The curvature of the energy in N for the spin-1/2 XXZ model on the complete bipartite graph of 3 + 4 sites

The bonds ⟨ij⟩ are 1–4, 1–5, 1–6, 1–7, 2–4, 2–5, 2–6, 2–7, 3–4, 3–5, 3–6, 3–7. H = Σ J [SᵢˣSⱼˣ + SᵢʸSⱼʸ + Δ SᵢᶻSⱼᶻ], in the sector whose total Sᶻ is N below its maximum. With E(N) the lowest eigenvalue, is G = E(N + 1) + E(N − 1) − 2E(N) positive?
  (a) N = 2; J = 4; Δ = −1/2
  (b) N = 2; J = 4; Δ = 0
  (c) N = 2; J = 4; Δ = 1

Bounds are rounded outwards (lower ones down, upper ones up). Percentages come from the rounded numbers as printed.

(a) Take N = 1. Turn sites 1, 2 and 3 by π about z, which reverses the sign of the transverse terms (Marshall). No off-diagonal element is positive, so by Perron–Frobenius some ground state is nonnegative and has every symmetry. Up to the site permutations (4 5 6 7), (1 2), (1 3) and (4 5), the amplitudes (with their weights) are ψ₁ on ↓↑↑↑↑↑↑ (3), ψ₂ on ↑↑↑↓↑↑↑ (4). The weight w counts the configurations that share an amplitude. H is symmetric for the squared norm Σ wψ², and ⟨H⟩ = Σ wψ(Hψ)/Σ wψ². On the amplitudes, H acts as
  (Hψ)₁ = −2ψ₁ − 8ψ₂
  (Hψ)₂ = −6ψ₁ − 3ψ₂
For any positive ψ, the lowest level is a weighted average of the entry-by-entry ratios Hψ/ψ, as the overlap of ψ with that nonnegative ground state shows. So the least ratio is a lower bound (Barta), while ⟨H⟩ is an upper bound. ψ = (29, 27) gives Hψ = (−274, −255), with ratios of about −9.45, −9.44. The least gives E(1) ≥ −274/29 ≥ −9.4483, and ⟨H⟩ = (−23838 − 27540)/(2523 + 2916) ≤ −9.4462.

Take N = 2. The amplitudes (with their weights) are ψ₁ on ↓↓↑↑↑↑↑ (3), ψ₂ on ↓↑↑↓↑↑↑ (12), ψ₃ on ↑↑↑↓↓↑↑ (6). Now
  (Hψ)₁ = 2ψ₁ − 16ψ₂
  (Hψ)₂ = −4ψ₁ − ψ₂ − 6ψ₃
  (Hψ)₃ = −12ψ₂
ψ = (37, 32, 33) gives Hψ = (−438, −378, −384), with ratios of about −11.84, −11.81, −11.64. The least gives E(2) ≥ −438/37 ≥ −11.8379, and ⟨H⟩ = (−48618 − 145152 − 76032)/(4107 + 12288 + 6534) ≤ −11.7668.

Take N = 3. The amplitudes (with their weights) are ψ₁ on ↓↓↓↑↑↑↑ (1), ψ₂ on ↓↓↑↓↑↑↑ (12), ψ₃ on ↓↑↑↓↓↑↑ (18), ψ₄ on ↑↑↑↓↓↓↑ (4). Now
  (Hψ)₁ = 6ψ₁ − 24ψ₂
  (Hψ)₂ = −2ψ₁ + ψ₂ − 12ψ₃
  (Hψ)₃ = −8ψ₂ − 4ψ₄
  (Hψ)₄ = −18ψ₃ + 3ψ₄
ψ = (22, 17, 16, 18) gives Hψ = (−276, −219, −208, −234), with ratios of about −12.55, −12.88, −13, −13. The least gives E(3) ≥ −13, and ⟨H⟩ = (−6072 − 44676 − 59904 − 16848)/(484 + 3468 + 4608 + 1296) ≤ −12.9362.

Hence G ≥ −13 − 9.4483 − 2·(−11.7668) = 1.0853 and G ≤ −12.9362 − 9.4462 − 2·(−11.8379) = 1.2934, a range of 18% of the uncertified numerical value 1.151. So G > 0, and at any chemical potential μ strictly between −2.3185 and −1.2332, E − μN is lower at N = 2 than at 1 or 3.

(b) Take N = 1. Up to the site permutations (4 5 6 7), (1 2), (1 3) and (4 5), the amplitudes (with their weights) are ψ₁ on ↓↑↑↑↑↑↑ (3), ψ₂ on ↑↑↑↓↑↑↑ (4). Now
  (Hψ)₁ = −8ψ₂
  (Hψ)₂ = −6ψ₁
ψ = (15, 13) gives Hψ = (−104, −90), with ratios of about −6.93, −6.92. The least gives E(1) ≥ −104/15 ≥ −6.9334, and ⟨H⟩ = (−4680 − 4680)/(675 + 676) = −9360/1351 ≤ −6.9282.

Take N = 2. The amplitudes (with their weights) are ψ₁ on ↓↓↑↑↑↑↑ (3), ψ₂ on ↓↑↑↓↑↑↑ (12), ψ₃ on ↑↑↑↓↓↑↑ (6). Now
  (Hψ)₁ = −16ψ₂
  (Hψ)₂ = −4ψ₁ − 6ψ₃
  (Hψ)₃ = −12ψ₂
ψ = (37, 27, 28) gives Hψ = (−432, −316, −324), with ratios of about −11.68, −11.70, −11.57. The least gives E(2) ≥ −316/27 ≥ −11.7038, and ⟨H⟩ = (−47952 − 102384 − 54432)/(4107 + 8748 + 4704) ≤ −11.6617.

Take N = 3. The amplitudes (with their weights) are ψ₁ on ↓↓↓↑↑↑↑ (1), ψ₂ on ↓↓↑↓↑↑↑ (12), ψ₃ on ↓↑↑↓↓↑↑ (18), ψ₄ on ↑↑↑↓↓↓↑ (4). Now
  (Hψ)₁ = −24ψ₂
  (Hψ)₂ = −2ψ₁ − 12ψ₃
  (Hψ)₃ = −8ψ₂ − 4ψ₄
  (Hψ)₄ = −18ψ₃
ψ = (34, 20, 18, 23) gives Hψ = (−480, −284, −252, −324), with ratios of about −14.12, −14.2, −14, −14.09. The least gives E(3) ≥ −71/5 = −14.2, and ⟨H⟩ = (−16320 − 68160 − 81648 − 29808)/(1156 + 4800 + 5832 + 2116) ≤ −14.0920.

Hence G ≥ −14.2 − 6.9334 − 2·(−11.6617) = 2.19 and G ≤ −14.092 − 6.9282 − 2·(−11.7038) = 2.3874, a range of 8.6% of the numerical value 2.303. So G > 0, and at any chemical potential μ strictly between −4.7283 and −2.5383, E − μN is lower at N = 2 than at 1 or 3.

(c) Take N = 1. Up to the site permutations (4 5 6 7), (1 2), (1 3) and (4 5), the amplitudes (with their weights) are ψ₁ on ↓↑↑↑↑↑↑ (3), ψ₂ on ↑↑↑↓↑↑↑ (4). Now
  (Hψ)₁ = 4ψ₁ − 8ψ₂
  (Hψ)₂ = −6ψ₁ + 6ψ₂
ψ = (4, 3) gives Hψ = (−8, −6), and the ratios are all equal, so E(1) = −2.

Take N = 2. The amplitudes (with their weights) are ψ₁ on ↓↓↑↑↑↑↑ (3), ψ₂ on ↓↑↑↓↑↑↑ (12), ψ₃ on ↑↑↑↓↓↑↑ (6). Now
  (Hψ)₁ = −4ψ₁ − 16ψ₂
  (Hψ)₂ = −4ψ₁ + 2ψ₂ − 6ψ₃
  (Hψ)₃ = −12ψ₂
ψ = (2, 1, 1) gives Hψ = (−24, −12, −12), and the ratios are all equal, so E(2) = −12.

Take N = 3. The amplitudes (with their weights) are ψ₁ on ↓↓↓↑↑↑↑ (1), ψ₂ on ↓↓↑↓↑↑↑ (12), ψ₃ on ↓↑↑↓↓↑↑ (18), ψ₄ on ↑↑↑↓↓↓↑ (4). Now
  (Hψ)₁ = −12ψ₁ − 24ψ₂
  (Hψ)₂ = −2ψ₁ − 2ψ₂ − 12ψ₃
  (Hψ)₃ = −8ψ₂ − 4ψ₄
  (Hψ)₄ = −18ψ₃ − 6ψ₄
ψ = (12, 3, 2, 3) gives Hψ = (−216, −54, −36, −54), and the ratios are all equal, so E(3) = −18.

Hence G ≥ −18 − 2 − 2·(−12) = 4 and G ≤ −18 − 2 − 2·(−12) = 4. So G > 0, and at any chemical potential μ strictly between −10 and −6, E − μN is lower at N = 2 than at 1 or 3.